An image state above a dielectric film in a pressing field

A film of thickness d = 2 and permittivity 11/9 lies on a substrate of permittivity 11/3, so v = 0.025/z + 0.12375Σ (−0.05)ⁿ⁻¹/(z + 2n) over n ≥ 1. In atomic units H = −½ d²/dz² + V on the continuum z > 0, with a hard wall at 0 and V = −v + 0.0002z. Enclose E, the third level.

Bounds are rounded outwards (lower ones down, upper ones up), and coefficients so as to raise the parabola. Gaps and percentages come from the printed numbers.

Near 0, v ≈ 0.025/z + 0.06038, and far out v ≈ (1/7)/z − (11/49)/z². Since V ≥ −(1/7)/z, the Coulomb level with two nodes, n = 3, gives E ≥ −(1/7)²/(2·3²) = −1/882. V is concave in z², so it lies below the parabola 0.000706 + 0.000002612z² that touches at z = 49. Its frequency is ω = √0.000005224, so E ≤ 0.000706 + 5.5ω ≤ 0.013277.

Some values, each from the unrounded v:
z | z·v | V | parabola
1 | 0.0651 | −0.0649 | 7.09e-4
4 | 0.105 | −0.0253 | 7.48e-4
10 | 0.124 | −0.0104 | 9.67e-4
20 | 0.133 | −0.00263 | 0.00175
30 | 0.136 | 0.00147 | 0.00306
40 | 0.137 | 0.00456 | 0.00489
70 | 0.140 | 0.0120 | 0.0135
100 | 0.141 | 0.0186 | 0.0268
200 | 0.142 | 0.0393 | 0.105

Temple's E ≥ ⟨H⟩ − variance/(ρ − ⟨H⟩) needs a floor ρ under all but three levels. Counting nodes in a staircase below V gives ρ = 0.01433.

Lehmann's and Ritz's bounds from z (1 + (α − 0.025)z)exp(−αz), with a geometric sequence of α chosen afresh in each row. The moments (uncertified) are Ritz's, and the variance is that of the mixture with the highest Temple bound. Gaps are relative to the last ⟨v⟩.
functions | first α | ratio | ⟨z⟩ | ⟨v⟩ | variance | lower | upper | gap/⟨v⟩ | seconds, given the α
3 | 0.089 | 1.2 | 50.2 | 0.00463 | 4.9e-6 | 0.0094 | 0.0110 | 0.33 | 0.03
4 | 0.1 | 1.2 | 47.9 | 0.00460 | 2.1e-6 | 0.01005 | 0.01061 | 0.12 | 0.03
5 | 0.1 | 1.3 | 45.9 | 0.00471 | 1.0e-6 | 0.01021 | 0.01048 | 0.056 | 0.04
7 | 0.09 | 1.2 | 43.8 | 0.00483 | 2.1e-7 | 0.010336 | 0.010362 | 0.0054 | 0.05
10 | 0.08 | 1.2 | 43.5 | 0.00484 | 1.1e-8 | 0.0103491 | 0.0103507 | 3.3e-4 | 0.06
14 | 0.05 | 1.2 | 43.5 | 0.00484 | 2.7e-9 | 0.01035002 | 0.01035041 | 8.1e-5 | 0.08
19 | 0.04 | 1.2 | 43.5 | 0.00484 | 4.8e-11 | 0.010350346 | 0.010350358 | 2.5e-6 | 0.1

So 0.010350346 ≤ E ≤ 0.010350358. Half of the variance comes from z < 43 with three functions, and from z < 55 with 19. Relative to ⟨v⟩, the earlier lower bound falls short of the best upper one by 237% (Coulomb).

Varying d:
d | parabola | lower | upper
0.7 | 0.013219 | 0.0099059 | 0.0099063
1.4 | 0.013249 | 0.0101728 | 0.0101732
2 | 0.013277 | 0.0103503 | 0.0103504
2.8 | 0.013311 | 0.0105428 | 0.0105434
5.6 | 0.013421 | 0.0110144 | 0.0110151